45 particles with the Riesz repulsion 1/r⁶ in a periodic 2D cell

45 identical classical particles lie in a periodic cell of area 45, which is a 1 : √2 rectangle. They and their images interact by v(r) = 1/r⁶. Enclose e₀, the least value of the energy per particle e.

Bounds, including those on the frustration, are rounded outwards (lower ones down, upper ones up). Gaps come from the printed bounds.

The edges are 5.641, 7.977, and the wave exp(2πik·x) with indices (n₁ n₂) has k² = q/63.64, where q = 2n₁² + n₂². Take Ewald's split v = s + w with s = ∫ exp(−τr²) τ² dτ/Γ(3) over τ > π, and let a hat denote the Fourier transform. Then e = b + ½ Σ s(r) + ½ Σ m ŵ(k). The first sum is over a particle's partners and images, averaged over particles, and the second over k ≠ 0, with m = |Σ exp(2πik·x)|²/2025. The constant is b = [ŵ(0) − w(0)]/2 = 1.29193. Both sums are nonnegative, so e₀ ≥ 1.291.

A Bravais lattice fits if its reciprocal basis has integer indices with determinant ±45. The best found are:
basis | q | first three r (partners) | ½ Σ s | ½ Σ m ŵ | e, at most
(3 7) (6 −1) | 67, 73 | 1.026 (2), 1.071 (2), 1.135 (2) | 0.61508 | 0.20465 | 2.1117
(1 8) (5 −5) | 66, 75 | 1.018 (2), 1.086 (2), 1.128 (2) | 0.6197 | 0.2054 | 2.1171
(5 3) (0 9) | 59, 81 | 0.963 (2), 1.128 (2), 1.162 (2) | 0.755 | 0.229 | 2.276
(4 −5) (5 5) | 57, 75 | 0.946 (2), 1.086 (2), 1.266 (2) | 0.8533 | 0.2471 | 2.393
None of 304 numerical descents beats the first.

Following Delsarte and Yudin, move a function g(x) = Σ g_k cos(2πk·x)/45 from the first sum to the second. Both stay nonnegative if g lies below s summed over images and g_k ≥ −ŵ(k), and the bound rises by [g₀ − g(0)]/2. Linear programs find g, and Taylor bounds on boxes prove the inequality. Gaps are relative to the 0.820 between b and the upper bound. Unused waves have g_k = 0, so their ½ Σ m ŵ is dropped, which is listed for the best trial on the same scale. The relaxed (dual) optimum can give an unused wave an impossible m ≤ −0.002, and the first with k² < 5.5 is named.
q up to | waves | lower bound | gap | dropped | violated | seconds
19 | 46 | 1.356 | 92% | 25% | m(3 2) = −0.49 | 0.1
41 | 92 | 1.716 | 48% | 25% | m(3 5) = −0.68 | 0.3
68 | 154 | 1.855 | 31% | 13% | m(6 0) = −0.027 | 0.4
139 | 314 | 2.0659 | 5.6% | under 0.1% | m(8 4) = −0.30 | 0.6
211 | 472 | 2.0774 | 4.2% | under 0.1% | m(6 12) = −0.029 | 2.2
313 | 698 | 2.0778 | 4.1% | under 0.1% | m(4 17) = −0.024 | 3.9
So 2.0778 ≤ e₀ ≤ 2.1117.

Some waves of the best certificate, with m averaged over those related by symmetry (uncertified; 0 means zero within the solvers' tolerance):
indices | number | q | k | ŵ | ŵ + g_k | m, relaxed | m, trial
(0 1) | 2 | 1 | 0.125 | 7.06 | 11.6 | 0 | 0
(1 0) | 2 | 2 | 0.177 | 6.47 | 10.7 | 0 | 0
(1 1) | 4 | 3 | 0.217 | 5.95 | 9.95 | 0 | 0
(2 7) | 4 | 57 | 0.946 | 0.173 | 0.073 | 0 | 0
(5 3) | 4 | 59 | 0.963 | 0.154 | 0.041 | 0 | 0
(0 8) | 2 | 64 | 1.003 | 0.115 | 0.010 | 0 | 0
(1 8) | 4 | 66 | 1.018 | 0.102 | 0.0021 | 0 | 0
(5 4) | 4 | 66 | 1.018 | 0.102 | 0.00084 | 0 | 0
(3 7) | 4 | 67 | 1.026 | 0.0962 | 0.0026 | 0 | 0.50
(4 6) | 4 | 68 | 1.034 | 0.0907 | 0 | 0.24 | 0
(2 8) | 4 | 72 | 1.064 | 0.0719 | 0 | 0.46 | 0
(6 0) | 2 | 72 | 1.064 | 0.0719 | 0 | 0.015 | 0
(6 1) | 4 | 73 | 1.071 | 0.0679 | 0 | 0.19 | 0.50
(5 5) | 4 | 75 | 1.086 | 0.0605 | 0 | 0.087 | 0
(6 2) | 4 | 76 | 1.093 | 0.0571 | 0 | 0.27 | 0
(0 9) | 2 | 81 | 1.128 | 0.0429 | 0 | 0.056 | 0
(4 7) | 4 | 81 | 1.128 | 0.0429 | 0 | 0.20 | 0
(6 3) | 4 | 81 | 1.128 | 0.0429 | 0.0059 | 0 | 0
(3 8) | 4 | 82 | 1.135 | 0.0405 | 0 | 0.0040 | 0.50
(1 9) | 4 | 83 | 1.142 | 0.0383 | 0 | 0.018 | 0
Over all waves, and from unrounded values, the trial's ½ Σ (ŵ + g_k) m is 14% of the gap, with 8% from (3 7), and its pairs' s − g is the rest.

The infinite triangular crystal has e = 2.07063. This cell provably frustrates it, by between 0.0071 and 0.042 per particle.